He₂³⁺ along a magnetic field of 2.4e8 T

Nuclei of charges 2 and 2 are fixed on the z axis at −0.1 and 0.1, at distances r₁ and r₂ from the electron. In atomic units the nonrelativistic electron has H = ½(p + A)² − 500 − 2/r₁ − 2/r₂, with A = 500(−y, x, 0), so B = 1000, and the lowest Landau level is at 0. In the 3D continuum, enclose E, the second level with L_z = −1.

Bounds, including those on constants and percentages, are rounded outwards (lower ones down, upper ones up), as are the least and greatest depths. Gaps and percentages come from the printed numbers.

The Landau level n costs 1000n. Let Vₙ(z) be the attraction's element between levels 0 and n. A unit charge at the origin has V₀ = √500·[(1 − 2ζ²)g + 2ζ]/2, with ζ = √500·|z| and g = √π exp(ζ²) erfc ζ. That peaks at ½√(500π) ≤ 19.9, where (Vₙ/V₀)² = 1/8, 3/64 and 25/1024 for n = 1, 2, 3, and falls as 1/|z| − 0.002/|z|³. On n ≥ 1, a computed matrix norm gives 1/r ≤ 0.73n√B, so the attraction uses at most 4·0.73/√1000 ≤ 0.093 of those levels' cost. Completing the square on them puts E between the second levels of the 1D wells V₀ (of all the nuclei) and
  W = V₀ + Y/0.907,  Y = Σ Vₙχₙ over all n ≥ 1.
Freezing z gives χₙ = Vₙ/(1000n), and Schur's test allows the smoothed χₙ = (1000n + ½p_z²)⁻¹Vₙ. The table's Y is summed from unrounded Vₙ.
z | axial attraction | V₀ | V₁ | V₂ | frozen Y | smoothed Y
0 | 40.0 | 34.3 | 3.02 | 0.58 | 0.0093 | 0.012
0.1 | ∞ | 49.2 | 14.3 | 8.6 | 0.27 | 0.20
0.115 | 143 | 45.8 | 11.7 | 6.3 | 0.17 | 0.14
0.13 | 75.4 | 40.5 | 8.22 | 3.7 | 0.076 | 0.076
0.16 | 41.0 | 31.5 | 3.88 | 1.2 | 0.016 | 0.019
0.22 | 22.9 | 21.0 | 1.10 | 0.16 | 0.0012 | 0.0015
0.4 | 10.7 | 10.5 | 0.117 | 0.0038 | 1.4e-5 | 1.5e-5
1.3 | 3.10 | 3.09 | 0.00265 | 6.0e-6 | 7.0e-9 | 7.1e-9

The nodes of u″ = −q²u, q² = 2(depth + ε), count the levels below ε. Take ε = −11.34 with the frozen W's greatest depth in each step, and ε = −6.6 with V₀'s least. Start from u(0) = 0, by symmetry, and carry q and u′/u unrounded.
z | greatest | q | final u′/u | least | q | final u′/u
0 to 0.09 | 48.5 | 8.62 | 8.79 | 34.2 | 7.43 | 9.40
0.09 to 0.12 | 49.6 | 8.75 | 5.07 | 44 | 8.65 | 5.52
0.12 to 0.15 | 44.3 | 8.12 | 2.64 | 34.1 | 7.42 | 3.29
0.15 to 0.18 | 34.2 | 6.76 | 1.16 | 27 | 6.39 | 1.86
0.18 to 0.21 | 27.1 | 5.61 | 0.196 | 22.2 | 5.59 | 0.867
0.21 to 0.25 | 22.3 | 4.68 | −0.685 | 17.9 | 4.75 | −0.0467
0.25 to 0.3 | 18 | 3.65 | −1.41 | 14.4 | 3.95 | −0.839
0.3 to 0.36 | 14.5 | 2.51 | −1.96 | 11.7 | 3.19 | −1.54
0.36 to 0.45 | 11.8 | 0.959 | −2.48 | 9.22 | 2.29 | −2.34
0.45 to 0.6 | 9.25 | 2.04i | −2.92 | 6.79 | 0.616 | −3.71
Beyond 0.6 the depths 6.82 and 0 add a node if u′/u < −3.01 and −3.63. With 0 and 1 nodes in z > 0, −11.34 ≤ E ≤ −6.6.

With fine steps, and χ₁ to χ_N smoothed and used in the trial f(z)(|0⟩ + Σχₙ|n⟩):
N | lower | upper | gap/binding | seconds
0 | −9.154 | −9.134 | 0.22% | 0.5
1 | −9.1517 | −9.1459 | 0.063% | 0.5
3 | −9.1515 | −9.1478 | 0.040% | 0.5
10 | −9.1514 | −9.1482 | 0.035% | 0.5
40 | −9.1514 | −9.1482 | 0.035% | 0.5
Relative gaps use the electron's binding energy at the best upper bound, 9.1482, or about 249 eV. The adiabatic approximation, which keeps V₀ alone, has its level between −9.1355 and −9.1345. So the fine steps account for a gap of at most 0.011%, and that approximation misses between 0.13% and 0.19% of the binding.

The adiabatic state has ⟨V₀⟩ ≈ 17.7 and √⟨z²⟩ ≈ 0.402 (uncertified), and rms distance from the axis √(4/1000) ≈ 0.0632.

At spacing R the nuclei repel with 4/R:
R | E from | to | total from | to
0.05 | −6.971 | −6.968 | 73.029 | 73.032
0.1 | −7.411 | −7.408 | 32.589 | 32.592
0.15 | −8.152 | −8.149 | 18.514 | 18.518
0.2 | −9.152 | −9.148 | 10.848 | 10.852
0.3 | −11.448 | −11.443 | 1.885 | 1.891
0.4 | −13.398 | −13.392 | −3.398 | −3.392
0.8 | −16.078 | −16.072 | −11.078 | −11.072
These points don't bracket a minimum. A lone He⁺ with L_z = −1 has its lowest level between −14.436 and −14.432, below every total here.